Entropy of the hard-core lattice gas on the honeycomb lattice with third neighbours

The infinite honeycomb lattice with third neighbours has sites A and B in each cell (x,y). The bonds are A–B, A–B(−1,0), A–B(0,−1), A–B(−1,−1), A–B(−1,1), A–B(1,−1) and their translates, where a bare letter means cell 0. Each site holds n = 0 or 1 particles. The Boltzmann weight has a factor (1 − nᵢnⱼ) for each bond. Z sums these weights on a box of N sites with free boundaries. Bound p = lim (ln Z)/N, the entropy per site.

Bounds are rounded outwards (lower ones down, upper ones up). Gaps and percentages come from the printed numbers.

Give the states 0, 1 independent probabilities (1, 0) on A; (1/2, 1/2) on B, which breaks no exclusion. No state has an entropy above p, so p ≥ 0.3465.

Order the sites by y, then x, then letter, and write the weight as a product of one factor W per site, which depends on that site and on a few earlier ones, its shield. Summing over the last site turns its W into a number R(shield), and so on backwards, so each site multiplies Z by between min R and max R. Moving a positive factor from some sites in one W to their translates in another leaves p unchanged, and can make R more even. Each site is numbered 0, and its shield 1, 2, … is the first k of its list, but always includes those before the semicolon, with which it interacts.
A: B(−1,0), B(1,−1), B(0,−1), B(−1,−1); A(1,−1), B(−2,0), B(2,−1), A(2,−1), A(−1,0), A(3,−1), A(−2,0), B(3,−1), B(−3,0), B(4,−1)
B: A, A(1,−1); B(−1,0), B(2,−1), B(1,−1), B(0,−1), B(−2,0), A(2,−1), A(3,−1), A(−1,0), B(3,−1), B(4,−1), B(−3,0), A(4,−1)
States that break an exclusion within the shield cannot occur, and are left out.

With nothing moved, only the sites that interact with site 0 matter.
A: W = (1 − n₀n₁)(1 − n₀n₂)(1 − n₀n₃)(1 − n₀n₄), so R(0000) = 2, and otherwise R = 1.
B: W = (1 − n₀n₁)(1 − n₀n₂), so R(00) = 2, R(01) = R(10) = R(11) = 1.
Hence 1 × 1 ≤ e^(2p) ≤ 2 × 2, and 0.000 ≤ p ≤ 0.694.

At k = 2, move factors from 1 of A to 0 of B; 2 of A to 0 of B; 3 of A to 0 of B; 4 of A to 0 of B; 1 of B to 0 of A and 2 of B to 0 of A.
A: W = (1 − n₀n₁)(1 − n₀n₂)(1 − n₀n₃)(1 − n₀n₄) · (8/7)^(n₁ + n₂ + n₃ + n₄) · (4/5)^(2n₀), so R(0000) = 1 + 0.640 = 1.640, R(0001) = R(0010) = R(0100) = R(1000) = 1.143, R(0111) = R(1011) = R(1101) = R(1110) = 1.493, R(1111) = 1.706, and otherwise R = 1.306.
B: W = (1 − n₀n₁)(1 − n₀n₂) · (7/8)^(4n₀) · (5/4)^(n₁ + n₂), so R(00) = 1 + 0.586 = 1.586, R(01) = R(10) = 1.250, R(11) = 1.563.
Hence, rounding outwards, 1.142 × 1.250 ≤ e^(2p) ≤ 1.706 × 1.587, and 0.177 ≤ p ≤ 0.498.

At k = 5, move factors from 1 of B to 0 of A; 2 of B to 0 of A and 1,2 of B to 0,5 of A.
A: With the exclusion already obeyed on 2–5 and 3–5, W = (1 − n₀n₁)(1 − n₀n₂)(1 − n₀n₃)(1 − n₀n₄) · (1/2)^(2n₀ − n₀n₅), so R(00000) = 1 + 1/4 = 5/4, R(00001) = 1 + 1/2 = 3/2, and otherwise R = 1.
B: With the exclusion already obeyed on 1–3, 1–5 and 2–5, W = (1 − n₀n₁)(1 − n₀n₂) · 2^(n₁ − n₁n₂ + n₂), and R = 2 always.
Hence 1 × 2 ≤ e^(2p) ≤ 3/2 × 2, and 0.346 ≤ p ≤ 0.550.

Next, arbitrary moved factors are optimized for each side separately, the lower one by a local search. The upper bound is then the Markov entropy decomposition, which replaces the entropy per site by that of a site given its shield. Gaps are relative to Δ ≈ 0.369, the midpoint of the best bounds.
k | shield states | p ≥ | p ≤ | gap/Δ | time
2 | 20 | 0.346 | 0.482 | 37% | 0.1 s
3 | 22 | 0.348 | 0.441 | 25% | 0.2 s
4 | 28 | 0.348 | 0.441 | 25% | 0.2 s
5 | 36 | 0.356 | 0.396 | 11% | 0.3 s
6 | 64 | 0.358 | 0.391 | 8.9% | 0.2 s
8 | 168 | 0.360 | 0.383 | 6.2% | 0.3 s
10 | 308 | 0.363 | 0.379 | 4.3% | 0.4 s
12 | 792 | 0.364 | 0.375 | 3.0% | 1 s
14 | 2,424 | 0.3653 | 0.3718 | 1.8% | 12 s

Adding A(1,−1) for A and B(1,−1) for B at k = 5 divides the gap by 2.3, while adding B(2,−1) for B at k = 4 doesn't change it to the digits shown. The table's lower bounds first beat the product state's at k = 3. The Bethe approximation, 0.3576, lies 2.1% of Δ below the best lower bound. At k = 10, the upper bound is 0.694 with nothing moved, 0.482 with one-site factors, 0.398 with pairs, 0.386 with triples and 0.379 with four-site factors, as with all factors.

The local distribution that attains the k = 14 upper bound has, uncertified, ⟨nᵢ⟩ = 0.219, against 0.250 in the product state. With an added weight w^(nᵢ) for each site, the bounds on p are these.
w | product state ≥ | k = 10 ≥ | k = 10 ≤
4/5 | 0.293 | 0.319 | 0.332
7/8 | 0.314 | 0.336 | 0.350
10/11 | 0.323 | 0.344 | 0.358
1 | 0.346 | 0.363 | 0.379
11/10 | 0.370 | 0.384 | 0.401
8/7 | 0.380 | 0.393 | 0.410
5/4 | 0.405 | 0.411 | 0.432